Classical spins with compass terms on the square bilayer, with J₁, K₁, J₁′ and K₁′

The infinite square bilayer consists of the integer points (x, y, z) with z = 0 or 1, with metric R² = x² + y² + z². Each site has a classical unit vector S in three dimensions, and each pair of class 1 has the energy J₁ S·S′ + K₁(n·S)(n·S′) and each pair of class 1′ has the energy J₁′ S·S′ + K₁′(n·S)(n·S′). For the separation (x, y, z) from S to S′, n is the shortest integer vector along it.

class | R² | example | pairs per site
1 | 1 | (0,0,0) to (1,0,0), Δz = 0 | 2
1′ | 1 | (0,0,0) to (0,0,1), Δz = ±1 | 1/2

Bound the ground-state energy per site, E₀, for (J₁, K₁, J₁′, K₁′) = (2, −5, −3, 2), (6, 3, 1, −3), (−2, 1, −2, 2) and (−3, 6, −2, 3).

Lower bounds given as decimals are rounded down. Gaps come from the printed bounds.

The Luttinger–Tisza method relaxes |S| = 1 on every site to ⟨|S|²⟩ = 1 on average. The energy is then a quadratic form in Fourier modes, so E₀ ≥ min λ(k), where λ is the lowest eigenvalue of Λ = ½ Σ M e^(ik·r), summed over the separations r from one sublattice to another, with M the matrix of a bond S·MS′. Here k·r = ux + vy, and the sublattices are those of (0,0,0) and (0,0,1). The nonzero upper entries are
Λ(1x,1x) = Λ(2x,2x) = J₁(cos u + cos v) + K₁ cos u
Λ(1x,2x) = Λ(1y,2y) = (1/2)J₁′
Λ(1y,1y) = Λ(2y,2y) = J₁(cos u + cos v) + K₁ cos v
Λ(1z,1z) = Λ(2z,2z) = J₁(cos u + cos v)
Λ(1z,2z) = (1/2)J₁′ + (1/2)K₁′

Symmetric points of the zone, with some exact eigenvalues, are:
k₁ = (0°, 0°): (4J₁ − J₁′ − K₁′)/2, (4J₁ + 2K₁ − J₁′)/2 (×2), (4J₁ + J₁′ + K₁′)/2, (4J₁ + 2K₁ + J₁′)/2 (×2)
k₂ = (180°, 0°): (−2K₁ − J₁′)/2, (−J₁′ − K₁′)/2, (J₁′ − 2K₁)/2, (2K₁ − J₁′)/2, (J₁′ + K₁′)/2, (2K₁ + J₁′)/2
k₃ = (180°, 180°): (−4J₁ − 2K₁ − J₁′)/2 (×2), (−4J₁ − J₁′ − K₁′)/2, (J₁′ − 4J₁ − 2K₁)/2 (×2), (J₁′ + K₁′ − 4J₁)/2

For (2, −5, −3, 2), the largest singular value of M is 3 in class 1 and 3 in class 1′, so term by term E₀ ≥ −2·3 − (1/2)·3 = −15/2.
In floating point, λ = −5/2, −13/2, −9/2 at the symmetric points. The least found is −13/2, at k₂. A grid of N steps along each reciprocal period misses at most B(2π/N)²/8, where B sums bounds on Λ's second derivatives in those phases. With B = 6, the grids N = 8, 64, 8192 (refined only where needed, in interval arithmetic) each have the least λ = −13/2, and so prove E₀ ≥ −6.97, −6.5073, −6.5001.
Collinear spins with periods (1,0,0), (0,2,0), pointing along [−1,0,0] at (0,0,0), (0,0,1); [1,0,0] at (0,1,0), (0,1,1), have energies per site, coupling by coupling, of (0, −5, −3/2, 0) and E = −13/2. So −6.5001 ≤ E₀ ≤ −13/2. Relative to the size of the upper bound, the gaps were 15% (terms) and 0.0015% (Luttinger–Tisza, all from the grid and rounding).

For (6, 3, 1, −3), the largest singular value of M is 9 in class 1 and 2 in class 1′, so term by term E₀ ≥ −2·9 − (1/2)·2 = −19.
Here λ = 11, −7/2, −31/2 at the symmetric points. The least found is −31/2, at k₃. With B = 18, the grids N = 8, 64, 8192 each have the least λ = −31/2, and so prove E₀ ≥ −16.9, −15.522, −15.5001.
Collinear spins with periods (1,1,0), (1,−1,0), pointing along [0,1,0] at (0,0,0), (1,0,1); [0,−1,0] at (1,0,0), (0,0,1), have energies (−12, −3, −1/2, 0) and E = −31/2. So −15.5001 ≤ E₀ ≤ −31/2. The gaps were 23% (terms) and 0.00065% (Luttinger–Tisza, all from the grid and rounding).

For (−2, 1, −2, 2), the largest singular value of M is 2 in class 1 and 2 in class 1′, so term by term E₀ ≥ −2·2 − (1/2)·2 = −5.
Here λ = −4, −2, 2 at the symmetric points. The least found is −4, at k₁. With B = 4, the grids N = 8, 64, 8192 each have the least λ = −4, and so prove E₀ ≥ −4.31, −4.0049, −4.0001.
Parallel spins along (1,0,0) have energies (−4, 1, −1, 0) and E = −4. So −4.0001 ≤ E₀ ≤ −4. The gaps were 25% (terms) and 0.0025% (Luttinger–Tisza, all from the grid and rounding).

For (−3, 6, −2, 3), the largest singular value of M is 3 in class 1 and 2 in class 1′, so term by term E₀ ≥ −2·3 − (1/2)·2 = −7.
Here λ = −13/2, −7, −1 at the symmetric points. The least found is −7, at k₂.
Collinear spins with periods (1,0,0), (0,2,0), pointing along [0,−1,0] at (0,0,0), (0,0,1); [0,1,0] at (0,1,0), (0,1,1), have energies (0, −6, −1, 0) and E = −7. So E₀ = −7.